The best order of 6 unequal ions in a linear harmonic trap

6 classical particles move on the x axis: 1 of kind A (charge q = 1, trap energy 0.5x²), 3 of kind B (charge q = 2, trap energy x² − 0.4x), 1 of kind C (charge q = 3, trap energy 1.5x² − 1.5x) and 1 of kind D (charge q = 4, trap energy 2x² − 0.4x). A pair at distance r adds qq′/r. Find the order in the ground state, and enclose its energy E₀.

Bounds, including the cost of other orders, are rounded outwards (lower ones down, upper ones up), and the closest rival's energy down and its slack up. Percentages come from the printed bounds.

In a fixed order each pair energy is convex in x′ − x, so it lies above its tangent at trial positions, a constant force qq′/r². The particles then decouple. With G the net force on one from the others and the linear term, minimizing kx²/2 − Gx, where k = q, gives E ≥ E_trial − Σ (kx − G)²/(2k) for that whole order. Take ABDBBC at −2.95, −1.91, −0.62, 0.57, 1.51, 2.74. For each later particle, a row gives the distance, the pair energy and the force on that particle.
A₁ | 1.04, 1.9231, 1.849 | 2.33, 1.7167, 0.737 | 3.52, 0.5682, 0.161 | 4.46, 0.4484, 0.101 | 5.69, 0.5272, 0.093
B₂ | 1.29, 6.2016, 4.807 | 2.48, 1.6129, 0.65 | 3.42, 1.1696, 0.342 | 4.65, 1.2903, 0.277
D₃ | 1.19, 6.7227, 5.649 | 2.13, 3.7559, 1.763 | 3.36, 3.5714, 1.063
B₄ | 0.94, 4.2553, 4.527 | 2.17, 2.765, 1.274
B₅ | 1.23, 4.878, 3.966
particle | G | kx | slack
A₁ | −2.941 | −2.95 | 4.1×10⁻⁵
B₂ | −3.827 | −3.82 | 1.2×10⁻⁵
D₃ | −2.531 | −2.48 | 0.00033
B₄ | 1.059 | 1.14 | 0.0016
B₅ | 3.167 | 3.02 | 0.0054
C₆ | 8.173 | 8.22 | 0.00037
The rows' pair energies sum to 5.1836 + 10.2744 + 14.05 + 7.0203 + 4.878, and the trap adds 18.7046. The minimum for ABDBBC is therefore in [60.1031, 60.1110].

trial for ABDBBC | lower | upper | gap/E₀
equal spacing 1.1 from −2.85, matched to the equilibrium | 55.6 | 60.6 | 8.3%
equilibrium rounded to 0.1 | 59.87 | 60.15 | 0.47%
equilibrium rounded to 0.01 | 60.1031 | 60.1110 | 0.013%
equilibrium rounded to 0.001 | 60.11016 | 60.11028 | 0.00020%

The closest rival, ADBBBC, taken at −2.86, −1.51, −0.29, 0.62, 1.55, 2.76, has the unbalanced forces −0.001, −0.016, 0.001, −0.016, −0.035, 0.026, so it can't go below its energy less its slack, 60.300 − 0.001 = 60.299. Certifying all 120 orders at their equilibria, in interval arithmetic, took 0.2 s. The table has the lowest 14 and the highest two.
rank | order | spacings | E, at least
1 | ABDBBC | 1.04, 1.29, 1.19, 0.95, 1.22 | 60.11026
2 | ADBBBC | 1.35, 1.22, 0.91, 0.93, 1.21 | 60.300
3 | ABBDBC | 1.02, 1.00, 1.19, 1.23, 1.25 | 60.318
4 | ABDBCB | 1.04, 1.29, 1.21, 1.12, 1.24 | 60.598
5 | BADBBC | 0.88, 1.07, 1.19, 0.95, 1.22 | 60.634
6 | ADBBCB | 1.35, 1.23, 0.92, 1.10, 1.23 | 60.767
7 | ABBDCB | 1.02, 1.01, 1.20, 1.43, 1.25 | 60.868
8 | BABDBC | 0.86, 0.80, 1.18, 1.23, 1.25 | 60.882
9 | ABBBDC | 1.01, 0.99, 0.92, 1.17, 1.57 | 60.938
10 | BADBCB | 0.88, 1.07, 1.20, 1.12, 1.23 | 61.12
11 | BDABBC | 1.39, 0.97, 0.74, 0.93, 1.21 | 61.15
12 | BBADBC | 1.07, 0.76, 0.98, 1.23, 1.25 | 61.16
13 | ABDCBB | 1.04, 1.30, 1.39, 1.08, 1.08 | 61.29
14 | BBDABC | 1.09, 1.22, 0.97, 0.77, 1.22 | 61.30
119 | CBBABD | 1.10, 0.87, 0.68, 0.70, 1.20 | 68.03
120 | CBBBAD | 1.10, 0.88, 0.85, 0.71, 1.01 | 68.10
The first equilibrium's energy is at most 60.11027. So 60.11026 ≤ E₀ ≤ 60.11027, and the ground state is ABDBBC. Any other order costs at least 0.18 more, about 0.30% of E₀.